Certified bond orders and charges of tetrathiafulvalene in the Hubbard model

The molecule is C₆H₄S₄, with the SMILES C1=CSC(=C2SC=CS2)S1. Its 10 heavy atoms, numbered in that order, have one π orbital each, and the 11 bonds are 1–2–…–9, 1–10, 4–10 and 5–9. The Hamiltonian is H = −t Σ hᵢⱼ + Σ εᵢnᵢ + U Σ nᵢ↑nᵢ↓, where hᵢⱼ = Σσ (c†ᵢσ cⱼσ + h.c.) hops along a bond. Here t = 1 and U = 2, so energies are in units of t. The site energy εᵢ is −2 on sulfurs 3, 6, 9 and 10, and 0 elsewhere.

Consider the lowest state of this finite lattice model with 14 π electrons and total spin S = Sᶻ = 0, or the equal mixture if there are several. We bound its expectation values of 11 local operators X, such as h₁₂, n₃, n₁↑n₁↓ and S₁·S₂. A bond's order is ⟨hᵢⱼ⟩/2.

Bounds are rounded outwards (lower ones down, upper ones up). Ratios and percentages come from the printed numbers.

The Hückel levels are −3.303, −3, −2.303 (twice), −1, −0.618, 0.303, 1.303 (twice) and 1.618, so 14 free electrons close a shell below a gap of 1.000. A Lanczos vector of spin 0 over 14,400 determinants shows that the lowest singlet has ⟨H⟩ ≤ −14.5723, against −14.0791 for the best determinant found, a correlation energy of 0.4932. So that singlet's ⟨X⟩ lies between the least and greatest values over all moments that obey its ceiling on ⟨H⟩, make ⟨A†B⟩ a positive semidefinite matrix, and have ⟨A†Z⟩ = 0 for Z = Σnᵢ − 14 and the total Sᶻ and S⁺. They are also invariant under spin rotations and the eight permutations of the atoms that preserve H. A and B run over 1, cᵢσ, nᵢ, nᵢ↑nᵢ↓, cᵢ↑cᵢ↓ and the spins Sᵢ and the families below, together with adjoints, spin-rotated images and i ↔ j.

level | added | moments | ⟨H⟩ ≥ | room under the ceiling | room/correlation energy | seconds for all X
1 | nᵢ↓cᵢ↑ on the 10 atoms | 116 | −14.8855 | 0.3132 | 64% | 1.6
2 | Sᶻᵢcⱼ↑ + S⁻ᵢcⱼ↓ on the 11 bonds; Sᶻᵢcₖ↑ + S⁻ᵢcₖ↓ on the 14 pairs i, k two bonds apart | 445 | −14.5968 | 0.0245 | 5.0% | 9.7
3 | c†ⱼ↓cᵢ↑cᵢ↓ on the 11 bonds; nᵢcⱼ↑ on the 11 bonds; c†c and cc on all 45 pairs (the D, Q and G conditions) | 1279 | −14.5755 | 0.0032 | 0.65% | 88
4 | stationarity conditions, ⟨[H, A†B]⟩ = 0, true of any eigenstate, for A and B of the form cᵢ↑ or nᵢ↓cᵢ↑ | 1279 | −14.5754 | 0.0031 | 0.63% | 81

Each end of each interval on ⟨X⟩ has its own verified certificate.

X | free electrons | level 1 | level 2 | level 3 | level 4 | symmetry-averaged trial state
h₁₂ | 1.809 | [1.02, 1.80] | [1.496, 1.685] | [1.5747, 1.6402] | [1.6030, 1.6142] | 1.6110
h₁,₁₀ | 0.615 | [0.41, 0.95] | [0.615, 0.760] | [0.6584, 0.7102] | [0.6816, 0.6864] | 0.6834
h₃₄ | 0.507 | [0.39, 0.92] | [0.496, 0.596] | [0.5248, 0.5592] | [0.5402, 0.5450] | 0.5417
h₄₅ | 1.641 | [0.54, 1.75] | [1.31, 1.58] | [1.4242, 1.5161] | [1.4628, 1.4791] | 1.4741
h₁₂ − h₃₄ | 1.302 | [0.24, 1.29] | [0.93, 1.16] | [1.0283, 1.1022] | [1.0587, 1.0733] | 1.0693
n₁ | 1.073 | [1.02, 1.31] | [1.077, 1.137] | [1.0933, 1.1138] | [1.1022, 1.1045] | 1.1031
n₃ | 1.838 | [1.61, 1.88] | [1.755, 1.825] | [1.7815, 1.8062] | [1.7931, 1.7954] | 1.7946
n₁↑n₁↓ | 0.288 | [0.12, 0.35] | [0.194, 0.253] | [0.2127, 0.2335] | [0.2220, 0.2243] | 0.2232
n₃↑n₃↓ | 0.844 | [0.61, 0.88] | [0.761, 0.829] | [0.7874, 0.8111] | [0.7985, 0.8012] | 0.8002
S₁·S₂ | −0.307 | [−0.62, 0.62] | [−0.452, −0.362] | [−0.4226, −0.3922] | [−0.4092, −0.4053] | −0.4077
S₃·S₄ | −0.024 | [−0.40, 0.40] | [−0.040, −0.007] | [−0.0262, −0.0169] | [−0.0244, −0.0184] | −0.0215

Level 1 proves that bond 1–2 has a higher order than 3–4 and that atom 1 has a negative π charge. Level 2 proves that the interaction lowers ⟨n₁↑n₁↓⟩ and that the interaction lowers ⟨S₁·S₂⟩. Subtracting level 4's intervals of h₁₂ and h₃₄ would give [1.0580, 1.0740], 1.10 times as wide as bounding the difference itself.

A worse trial state raises the ceiling. At level 3 the interval for h₃₄ then grows like this:

ceiling raised by | room | interval | width/√room
0 | 0.0032 | [0.5248, 0.5592] | 0.61
0.003 | 0.0062 | [0.5176, 0.5655] | 0.61
0.01 | 0.0132 | [0.5056, 0.5756] | 0.61
0.05 | 0.0532 | [0.4649, 0.6060] | 0.61

From the first row to the third, the width goes as the room to the power 0.50, near the ½ expected if the least energy at fixed ⟨X⟩ is quadratic in ⟨X⟩.